Order of two Bloch levels at Y in an orthorhombic lattice with space group Pca2₁

A particle in the infinite continuum has H = −∇² + V, with

V = C₁ − C₂ + 0.6 C₃ − 0.8 C₄
C₁ = cos y
C₂ = sin x sin y
C₃ = sin 2x sin z
C₄ = sin 2x cos y cos z

The coordinates are the phases bᵢ·r of the cell's reciprocal basis, so ∇² = ∂x² + 1.5∂y² + 2∂z², with energies in units of ħ²b₁²/2m. Reciprocal vectors G = (h, j, l) have integer entries, and |G|² = h² + 1.5j² + 2l².

At Bloch vector k = (0, 1/2, 0), sector A is even under (x, y, z) → (−x + π, y, z + π), and odd under (−x, −y, z + π). Sector B is even under (−x + π, y, z + π) and (−x, −y, z + π). Bound their lowest levels, E_A and E_B, and Δ = E_B − E_A.

Bounds are rounded outwards (lower ones down, upper ones up). Percentages and bounds on Δ come from the printed numbers.

Term by term V ≥ −(1×1 + 1×1 + 0.6×1 + 0.8×1) = −3.4, and subdividing the cell proves V ≥ v = −2.16.

Sector A has symmetrized waves of kinetic energy 0.375, 1.375, 3.375, …, of which 15 are needed.

function | kinetic energy t | mean square
f₁ = sin(y/2) | 0.375 | 1/2
f₂ = sin x cos(y/2) | 1.375 | 1/4
f₃ = cos x cos(y/2) cos z | 3.375 | 1/8
f₄ = cos x cos(y/2) sin z | 3.375 | 1/8
f₅ = sin(3y/2) | 3.375 | 1/2
f₆ = cos 2x sin(y/2) | 4.375 | 1/4
f₇ = sin x cos(3y/2) | 4.375 | 1/4
f₈ = sin 2x sin(y/2) cos z | 6.375 | 1/8
f₉ = sin 2x sin(y/2) sin z | 6.375 | 1/8
f₁₀ = cos x cos(3y/2) cos z | 6.375 | 1/8
f₁₁ = cos 2x sin(3y/2) | 7.375 | 1/4
f₁₂ = sin 2x sin(3y/2) cos z | 9.375 | 1/8
f₁₃ = cos 3x cos(y/2) cos z | 11.375 | 1/8
f₁₄ = cos 3x cos(y/2) sin z | 11.375 | 1/8
f₁₅ = cos 3x cos(3y/2) cos z | 14.375 | 1/8

C₁f₁ = −(1/2) f₁ + (1/2) f₅
C₂f₁ = (1/2) f₂ − (1/2) f₇
C₃f₁ = f₉
C₄f₁ = −(1/2) f₈ + (1/2) f₁₂
Vf₁ = −0.5 f₁ − 0.5 f₂ + 0.5 f₅ + 0.5 f₇ + 0.4 f₈ + 0.6 f₉ − 0.4 f₁₂
C₁f₂ = (1/2) f₂ + (1/2) f₇
C₂f₂ = (1/4) f₁ + (1/4) f₅ − (1/4) f₆ − (1/4) f₁₁
C₃f₂ = (1/2) f₄ − (1/2) f₁₄
C₄f₂ = (1/4) f₃ + (1/4) f₁₀ − (1/4) f₁₃ − (1/4) f₁₅
Vf₂ = −0.25 f₁ + 0.5 f₂ − 0.2 f₃ + 0.3 f₄ − 0.25 f₅ + 0.25 f₆ + 0.5 f₇ − 0.2 f₁₀ + 0.25 f₁₁ + 0.2 f₁₃ − 0.3 f₁₄ + 0.2 f₁₅

So f₁ has energy θ = 0.375 − 0.5 = −0.125, and squared couplings (after normalization) w₂ = 0.5²/2 = 0.125, w₅ = 0.5² = 0.25, w₇ = 0.5²/2 = 0.125, w₈ = 0.4²/4 = 0.04, w₉ = 0.6²/4 = 0.09 and w₁₂ = 0.4²/4 = 0.04. Orthogonal to f₁ and f₂, H ≥ t + v ≥ 3.375 − 2.16 = 1.215. So E = −0.409 is a lower bound if the Schur complement of H − E on f₁ and f₂ is nonnegative. Each other function lowers that by at most the product of its couplings over t + v − E, which leaves 1/2 × [[a, b], [b, c]], with
a = 0.284 − 0.25/1.624 − 0.125/2.624 − 0.13/4.624 − 0.04/7.624 ≥ 0.049
c = 1.142 − 0.095/1.624 − 0.15625/2.624 − 0.01/4.624 − 0.03125/5.624 − 0.0325/9.624 − 0.01/12.624 ≥ 1.012
|b| = |−0.25 + 0.125/1.624 − 0.125/2.624| ≤ 0.2207
As a > 0 and ac ≥ b², E_A ≥ −0.409. From above, f₁ + u f₂ has energy (−0.125 − 0.5 u + 0.9375 u²)/(1 + 0.5 u²), and u = 0.24 gives E_A ≤ −0.185.

Sector B starts at t = 0.375, 1.375, 3.375, …, of which 15 are needed.

function | t | mean square
g₁ = cos(y/2) | 0.375 | 1/2
g₂ = sin x sin(y/2) | 1.375 | 1/4
g₃ = cos x sin(y/2) sin z | 3.375 | 1/8
g₄ = cos x sin(y/2) cos z | 3.375 | 1/8
g₅ = cos(3y/2) | 3.375 | 1/2
g₆ = cos 2x cos(y/2) | 4.375 | 1/4
g₇ = sin x sin(3y/2) | 4.375 | 1/4
g₈ = sin 2x cos(y/2) sin z | 6.375 | 1/8
g₉ = sin 2x cos(y/2) cos z | 6.375 | 1/8
g₁₀ = cos x sin(3y/2) cos z | 6.375 | 1/8
g₁₁ = cos 2x cos(3y/2) | 7.375 | 1/4
g₁₂ = sin 2x cos(3y/2) cos z | 9.375 | 1/8
g₁₃ = cos 3x sin(y/2) sin z | 11.375 | 1/8
g₁₄ = cos 3x sin(y/2) cos z | 11.375 | 1/8
g₁₅ = cos 3x sin(3y/2) cos z | 14.375 | 1/8

C₁g₁ = (1/2) g₁ + (1/2) g₅
C₂g₁ = (1/2) g₂ + (1/2) g₇
C₃g₁ = g₈
C₄g₁ = (1/2) g₉ + (1/2) g₁₂
Vg₁ = 0.5 g₁ − 0.5 g₂ + 0.5 g₅ − 0.5 g₇ + 0.6 g₈ − 0.4 g₉ − 0.4 g₁₂
C₁g₂ = −(1/2) g₂ + (1/2) g₇
C₂g₂ = (1/4) g₁ − (1/4) g₅ − (1/4) g₆ + (1/4) g₁₁
C₃g₂ = (1/2) g₃ − (1/2) g₁₃
C₄g₂ = −(1/4) g₄ + (1/4) g₁₀ + (1/4) g₁₄ − (1/4) g₁₅
Vg₂ = −0.25 g₁ − 0.5 g₂ + 0.3 g₃ + 0.2 g₄ + 0.25 g₅ + 0.25 g₆ + 0.5 g₇ − 0.2 g₁₀ − 0.25 g₁₁ − 0.3 g₁₃ − 0.2 g₁₄ + 0.2 g₁₅

Here θ = 0.375 + 0.5 = 0.875, and w₂ = 0.5²/2 = 0.125, w₅ = 0.5² = 0.25, w₇ = 0.5²/2 = 0.125, w₈ = 0.6²/4 = 0.09, w₉ = 0.4²/4 = 0.04 and w₁₂ = 0.4²/4 = 0.04. Keeping g₁ and g₂, with E = 0.1 below 3.375 − 2.16:
a = 0.775 − 0.25/1.115 − 0.125/2.115 − 0.13/4.115 − 0.04/7.115 ≥ 0.454
c = 0.3875 − 0.095/1.115 − 0.15625/2.115 − 0.01/4.115 − 0.03125/5.115 − 0.0325/9.115 − 0.01/12.115 ≥ 0.215
|b| = |−0.25 − 0.125/1.115 + 0.125/2.115| ≤ 0.304
As a > 0 and ac ≥ b², E_B ≥ 0.1. From above, g₁ + u g₂ has energy (0.875 − 0.5 u + 0.4375 u²)/(1 + 0.5 u²), and u = 1.4 gives E_B ≤ 0.53.

So far 0.285 ≤ Δ ≤ 0.939, which already puts A lower. Now let P project on a sector's n functions of least kinetic energy, listed above or not. Ritz's upper bound ignores the rest. Schur's lower bound keeps the couplings to them, but lowers V to −2.16 among them. Aronszajn's lowers W = V + 2.16 ≥ 0 to WP(PWP)⁻¹PW, and also bounds the second level, which Temple's inequality needs.

sector | n | Ritz (upper) | Schur | Aronszajn | Temple | (upper − best lower)/splitting | time
A | 1 | −0.12 | −0.98 | −0.89 | no bound | 117% | 4 ms
A | 5 | −0.239 | −0.348 | −0.338 | −0.447 | 15% | 5 ms
A | 11 | −0.3008 | −0.3091 | −0.3088 | −0.3337 | 1.2% | 5 ms
A | 25 | −0.30701 | −0.30745 | −0.30744 | −0.30985 | 0.065% | 8 ms
A | 58 | −0.307373 | −0.307385 | −0.307385 | −0.307505 | 0.0018% | 18 ms
B | 1 | 0.88 | −0.87 | −0.82 | no bound | 258% | 5 ms
B | 5 | 0.387 | 0.326 | 0.331 | −0.042 | 8.5% | 5 ms
B | 11 | 0.366 | 0.346 | 0.347 | 0.180 | 2.9% | 5 ms
B | 25 | 0.3523 | 0.3509 | 0.3509 | 0.3291 | 0.21% | 7 ms
B | 58 | 0.351129 | 0.351110 | 0.351110 | 0.350583 | 0.0029% | 13 ms
B | 141 | 0.35111167 | 0.35111163 | 0.35111163 | 0.35111001 | 6.1×10⁻⁶% | 50 ms

Hence 0.65848463 ≤ Δ ≤ 0.65849667, and A is lower. Among all the levels at this k (uncertified), E_A is band 1 and E_B is band 2.

First-order perturbation theory gives Δ = 1. Second order gives −0.125 − 0.125/1 − 0.25/3 − 0.125/4 − 0.13/6 − 0.04/9 ≈ −0.391 for A, which is provably too low, by about 13% of |Δ|. For B it gives 0.875 − 0.125/1 − 0.25/3 − 0.125/4 − 0.13/6 − 0.04/9 ≈ 0.609, which is provably too high, by about 39% of |Δ|.

Against E_B ≈ 0.35111, at n = 11 the Ritz value, 0.36599, is 0.01488 too high and the Schur bound, 0.34689, is 0.00422 too low. The omitted part of the state has mean kinetic energy 9.1 and mean potential −0.4 (uncertified), where the bound assumes −2.16. Giving every omitted function the least of their kinetic energies, 7.375, makes the Schur bound 0.33926, which multiplies its error by 2.8. Using the floor −3.4 instead makes the Schur bound 0.34200, which multiplies its error by 2.2.